Boundary terms in a cluster bound for the Hubbard model on the chain of linked squares at n = 1

Spin-½ electrons move on an infinite one-dimensional lattice with sites A, B, C and D in each cell. Each cell's bonds, with the far end's cell offset in brackets, are of two types:
  α (in squares): A–B, A–C, B–D, C–D, with t = 1
  β (links): D–A(1), with t = 1.5
Coordination numbers are 3 for A and D, and 2 for B and C.

  H = −Σ_bonds t T_ij + Σ_sites (U/2) q_i²,

with T_ij = Σ_σ (c†_iσ c_jσ + h.c.) and q_i = n_i − 1. Here U = 4. There is n = 1 electron per site, and e is the ground-state energy per site.

Take the cluster A0 B0 C0 D0 A1 B1, with sites numbered 1 to 6 in that order. Sites are named by position, so B1 is site B of cell 1. Which equalities between the means of equivalent operators raise its lower bound on e most, starting from equal weights?

Bounds are rounded outwards (lower ones down, upper ones up). Gaps and percentages come from the printed numbers.

Averaging a ground state over the lattice's symmetries keeps its energy and gives equivalent terms equal means. The equivalent sites are A ~ D and B ~ C. So if a cluster operator h has the same total coefficient, for each type of term, as one cell of H, then 4e = ⟨h⟩, which is at least the lowest level λ of h over all sectors of particle number and Sᶻ. Particle–hole symmetry makes a chemical potential unnecessary. A cluster's means refer to the lowest state of h, or to a mixture if there are several. The cluster has the bonds α 12 13 24 34 56, β 45. Equal weights give
  h = −0.8(T_12 + T_13 + T_24 + T_34 + T_56) − 1.5 T_45 + (4/3)(q_1² + q_2² + q_3² + q_4² + q_5² + q_6²),
and e ≥ −0.9374. The largest sector has 400 states. Some of the means that should agree are (uncertified)
  q_1² 0.219, q_4² 0.327, q_5² 0.323;
  q_2² 0.168, q_3² 0.168, q_6² 0.105;
  T_12 1.005, T_13 1.005, T_24 0.578, T_34 0.578, T_56 0.824.

Upper bounds come from trial states. Uncorrelated sites, filled at random so as to minimize just the on-site terms, have energy 0. A Hartree–Fock state in a doubled cell (local spins up to 0.42, hardly any net spin) gives e ≤ −0.6670. Matrix-product states of bond dimension 16, 40 and 100 give e ≤ −0.7379, −0.7404 and −0.7414. A gap is the distance from a lower bound to −0.7414, relative to the energy 0.7414 gained over the uncorrelated sites.

If operators F and G are equivalent in the lattice, a multiple of F − G may be added to h, and the best one forces ⟨F⟩ = ⟨G⟩. We write S_i for the spin at i, X_ij = Σ_σ (c†_iσ c_jσ + h.c.)(n_i,−σ − ½), Y_ij = Σ_σ (c†_iσ c_jσ + h.c.)(n_i,−σ − n_j,−σ)² and S_ij = ½ c†_i σ c_j + h.c. (σ being the Pauli matrices). For the five types of operator whose means disagree most, among simple ones on up to three orbitals, imposing just the most violated relation gives
  Y_12 − Y_24, with mean 0.489: e ≥ −0.9300;
  T_12 − T_24, with mean 0.427: e ≥ −0.9325;
  q_4² T_12 − q_1² T_24, with mean 0.211: e ≥ −0.9270;
  S_2·S_4 − S_1·S_2, with mean 0.211: e ≥ −0.9301;
  q_2² T_45 − q_6² T_45, with mean 0.141: e ≥ −0.9282.
Each step below makes such trials and keeps the best, reoptimizing all coefficients. An arrow is a translation, and ~ another symmetry.
step | F | G | their sites | ⟨F⟩, ⟨G⟩ before | both after | lower bound | its rise as a share of the starting gap
1 | q_4² T_12 | q_1² T_24 | D0 A0 B0 ~ A0 B0 D0 | 0.310, 0.099 | 0.172 | −0.9270 | 5.3%
2 | q_4² T_13 | q_1² T_34 | D0 A0 C0 ~ A0 C0 D0 | 0.394, 0.067 | 0.216 | −0.8869 | 20%
3 | X_41 | X_14 | D0 A0 ~ A0 D0 | 0.087, −0.032 | 0.054 | −0.8731 | 7.0%
4 | Y_56 | Y_24 | A1 B1 ~ B0 D0 | 0.865, 0.571 | 0.661 | −0.8655 | 3.9%
5 | q_2² | q_6² | B0 → B1 | 0.212, 0.095 | 0.164 | −0.8477 | 9.1%
6 | Y_13 | Y_34 | A0 C0 ~ C0 D0 | 0.821, 0.511 | 0.623 | −0.8401 | 3.9%
7 | S_3·S_4 | S_1·S_2 | C0 D0 ~ A0 B0 | −0.197, −0.305 | −0.209 | −0.8368 | 1.7%
8 | T_56 | T_12 | A1 B1 → A0 B0 | 0.883, 0.762 | 0.825 | −0.8352 | 0.8%
9 | Y_12 | Y_56 | A0 B0 → A1 B1 | 0.679, 0.567 | 0.588 | −0.8280 | 3.7%
10 | q_4² | q_5² | D0 ~ A1 | 0.311, 0.283 | 0.306 | −0.8267 | 0.7%
11 | S_3·S_5 | S_4·S_6 | C0 A1 ~ D0 B1 | 0.083, 0.044 | 0.072 | −0.8251 | 0.8%
12 | X_64 | X_25 | B1 D0 ~ B0 A1 | 0.071, 0.020 | 0.037 | −0.8235 | 0.8%
13 | S_5·S_46 | S_4·S_35 | A1 D0 B1 ~ D0 C0 A1 | −0.224, −0.259 | −0.241 | −0.8229 | 0.3%
14 | T_12 | T_34 | A0 B0 ~ C0 D0 | 0.829, 0.781 | 0.809 | −0.8222 | 0.4%
15 | X_46 | X_52 | D0 B1 ~ A1 B0 | 0.008, −0.012 | −0.003 | −0.8217 | 0.3%

At step 5 the largest mismatch, 0.324 between Y_12 and Y_34, would have gained 0.0081, against 0.0178 for the one kept. Steps 1, 2, 3, 4, 6, 7, 9, 11, 12, 13 and 15 bring in operators that h did not contain. Rounded to three decimals, the final certificate adds to h
  0.584(q_4² T_12 − q_1² T_24) + 0.51(q_4² T_13 − q_1² T_34) + 0.261(X_41 − X_14) + 0.398(Y_56 − Y_24) + 1.167(q_2² − q_6²) + 0.212(Y_13 − Y_34) + 0.296(S_3·S_4 − S_1·S_2) + 0.679(T_56 − T_12) + 0.497(Y_12 − Y_56) + 0.969(q_4² − q_5²) + 0.357(S_3·S_5 − S_4·S_6) + 0.251(X_64 − X_25) + 0.316(S_5·S_46 − S_4·S_35) + 0.107(T_12 − T_34) + 0.218(X_46 − X_52).
With 0, 1, 2, … electrons the lowest levels are about 8.00, 3.50, −0.57, −2.13, −2.81, −3.22, −3.287, −3.22, −2.81, −2.13, −0.57, 3.50, 8.00. The proved minimum gives e ≥ −3.2867/4 ≥ −0.8217.

Optimizing the weights of H's terms imposes 8 relations and gives −0.8320. Whole families, with P_ij = c†_i↑ c†_i↓ c_j↓ c_j↑ + h.c. and R_kij = c†_k↑ c†_k↓ (c_i↓ c_j↑ + c_j↓ c_i↑) + h.c., add to that:
family | more relations | lower bound | share of that gap closed
+ q_k² S_i·S_j | 24 | −0.8222 | 11%
+ S_k·S_ij | 8 | −0.8230 | 10%
+ Y_ij | 4 | −0.8235 | 9.4%
+ S_i·S_j | 6 | −0.8237 | 9.2%
+ X_ij | 6 | −0.8286 | 3.8%
+ q_k² T_ij | 16 | −0.8288 | 3.5%
+ q_i² q_j² | 6 | −0.8289 | 3.4%
+ R_kij | 8 | −0.8306 | 1.5%
+ q_k T_ij | 8 | −0.8309 | 1.2%
+ P_ij | 6 | −0.8311 | 1.0%
+ q_i q_j | 6 | −0.8312 | 0.9%
+ the families on up to two orbitals together | 34 | −0.8169 | 17%
+ the families on up to three orbitals together | 98 | −0.8141 | 20%
The first eight families' largest mismatches at the optimized weights are q_2² S_3·S_4 −0.003 against q_2² S_1·S_3 −0.031; S_1·S_23 0.039 against S_4·S_23 −0.111; Y_12 0.710 against Y_24 0.610; S_2·S_4 −0.195 against S_1·S_2 −0.291; X_64 0.093 against X_25 0.049; q_2² T_45 0.215 against q_6² T_45 0.187; q_1² q_2² 0.094 against q_2² q_4² 0.083; R_123 0.143 against R_423 0.130.
The last row took 31 s from a warm start, and the 15 chosen relations reach 94% of its gain over their starting point.

The gap 0.0727 of the best bound splits among the terms of H by the difference of their uncertified means:
term | coefficient per site | mean in the bound | in the best trial state | part of the gap
q_i² on A and D | 1 | 0.316 | 0.277 | −0.039
q_i² on B and C | 1 | 0.182 | 0.145 | −0.037
T_ij on α bonds | −1 | 0.816 | 0.709 | 0.107
T_ij on β bonds | −0.375 | 1.323 | 1.210 | 0.042

Result: −0.8141 ≤ e ≤ −0.7414, a gap of 9.8%. The lower bound comes from adding the families on up to three orbitals together, by a separate certificate that is not shown. The best mean-field energy found, −0.6670, is too high by 0.0744 to 0.1471.